A trapped electron with 38 nuclei, in a field

An electron spin 1/2 has H = 2000 Sᶻ + Σ A S·I (model values, MHz) with 6 × ³⁹K (I = 3/2, A = 30), 8 × ³⁹K (I = 3/2, A = 8) and 24 × ³⁵Cl (I = 3/2, A = 3). Bound the lowest energy E at M = Sᶻ + Σ Iᶻ = −69/2, 1/2 and 57/2.

Bounds are rounded outwards (lower ones down, upper ones up), and the pieces' minima and the coefficients in Hψ/ψ are rounded down. Gains and percentages come from the printed bounds.

A star of bonds has no sign problem, so by Perron–Frobenius each group's total spin K is maximal in the lowest state, K = (9, 12, 36). Give each a piece A S·K + βSᶻ − μm, with m = Sᶻ + Kᶻ. These sum to H − μM if Σβ = 2000 + 2μ, and then E ≥ μM + the sum of their minima. Their lower Breit–Rabi levels are −A/4 − μm − ½√(A²(K+½)² + 2Aβm + β²), or AK/2 ± β/2 − μm in the stretched states m = ±(K+½). With μ = 0, β = (1366, 412, 222) gives E ≥ −820.495 − 254.761 − 165.493 = −1240.749 at every M.

Barta's bound is E ≥ min Hψ/ψ for any ψ > 0, with the off-diagonal elements made negative. View a group as 2K qubits with n up, and take ψ = Π zⁿ. To the diagonal energy, flip-flops add −Σ|A|z(2K − n)/2 with the electron up, and −Σ|A|n/(2z) with it down.

M = −69/2. The basis state Sᶻ = −1/2, Kᶻ = (9, −7, −36) gives E ≤ −(2000 + 30×9 − 8×7 − 3×36)/2 = −1053. With μ = −4.3 the minima are:
  A = 30, β = 991, at m = 17/2: −7.5 + 36.55 − ½√(285² + 505410 + 991²) ≥ −597.192
  A = 8, β = 838.4, at m = −15/2: −2 − 32.25 − ½√(100² − 100608 + 838.4²) ≥ −425.501
  A = 3, β = 162, at m = −73/2 (stretched): 54 − 81 − 156.95 ≥ −183.950
So E ≥ −597.192 − 425.501 − 183.950 + 148.35 = −1058.293. With z = (5.99, 2.68, 0.376), Hψ/ψ is at least:
  electron up, Σn = 22: −1152.188 + 104.85n₁ + 14.72n₂ + 2.064n₃, least at (0, 0, 22): −1106.78
  electron down, Σn = 23: −763 − 17.505n₁ − 5.493n₂ − 5.49n₃, least at (18, 5, 0): −1105.555
So E ≥ −1106.78 by Barta. Diagonalizing 551 states certifies [−1055.9256, −1055.9255], with ⟨Kᶻ⟩ ≈ (8.98, −6.99, −35.99).

M = 1/2. The basis state Sᶻ = −1/2, Kᶻ = (9, 12, −20) gives E ≤ −(2000 + 30×9 + 8×12 − 3×20)/2 = −1153. With μ = −1.6 the minima are:
  A = 30, β = 868, at m = 17/2: −7.5 + 13.6 − ½√(285² + 442680 + 868²) ≥ −558.995
  A = 8, β = 253, at m = 23/2: −2 + 18.4 − ½√(100² + 46552 + 253²) ≥ −157.210
  A = 3, β = 875.8, at m = −39/2: −0.75 − 31.2 − ½√(109.5² − 102468.6 + 875.8²) ≥ −443.213
So E ≥ −558.995 − 157.210 − 443.213 − 0.8 = −1160.218. With z = (5.3, 5.3, 5.5), Hψ/ψ is at least:
  electron up, Σn = 57: −1770.8 + 94.5n₁ + 25.2n₂ + 9.75n₃, least at (0, 0, 57): −1215.05
  electron down, Σn = 58: −763 − 17.831n₁ − 4.755n₂ − 1.773n₃, least at (18, 24, 16): −1226.446
So E ≥ −1226.446 by Barta. Diagonalizing 950 states certifies [−1156.0502, −1156.0501], with ⟨Kᶻ⟩ ≈ (8.99, 11.96, −19.95).

M = 57/2. The basis state Sᶻ = −1/2, Kᶻ = (9, 12, 8) gives E ≤ −(2000 + 30×9 + 8×12 + 3×8)/2 = −1195. With μ = −1.45 the minima are:
  A = 30, β = 845, at m = 17/2: −7.5 + 12.325 − ½√(285² + 430950 + 845²) ≥ −548.845
  A = 8, β = 248, at m = 23/2: −2 + 16.675 − ½√(100² + 45632 + 248²) ≥ −156.451
  A = 3, β = 904.1, at m = 17/2: −0.75 + 12.325 − ½√(109.5² + 46109.1 + 904.1²) ≥ −456.265
So E ≥ −548.845 − 156.451 − 456.265 − 41.325 = −1202.886. With z = (6.3, 10, 29), Hψ/ψ is at least:
  electron up, Σn = 85: −5030 + 109.5n₁ + 44n₂ + 45n₃, least at (0, 24, 61): −1229
  electron down, Σn = 86: −763 − 17.381n₁ − 4.4n₂ − 1.552n₃, least at (18, 24, 44): −1249.746
So E ≥ −1249.746 by Barta. Diagonalizing 754 states certifies [−1198.3393, −1198.3392], with ⟨Kᶻ⟩ ≈ (8.98, 11.95, 8.06).

Each bound's distance from the upper end of E's enclosure, relative to that end's gain below the basis state. The last two bounds optimize a log ψ that is quadratic in the n's:
M | gain | pieces | Barta | quadratic, lower | quadratic, upper
−69/2 | 2.9255 | 81% | 1738% | −1058.91 (102%) | −1055.9193 (0.21%)
1/2 | 3.0501 | 137% | 2308% | −1160.73 (153%) | −1156.0449 (0.17%)
57/2 | 3.3392 | 136% | 1539% | −1202.60 (128%) | −1198.3336 (0.17%)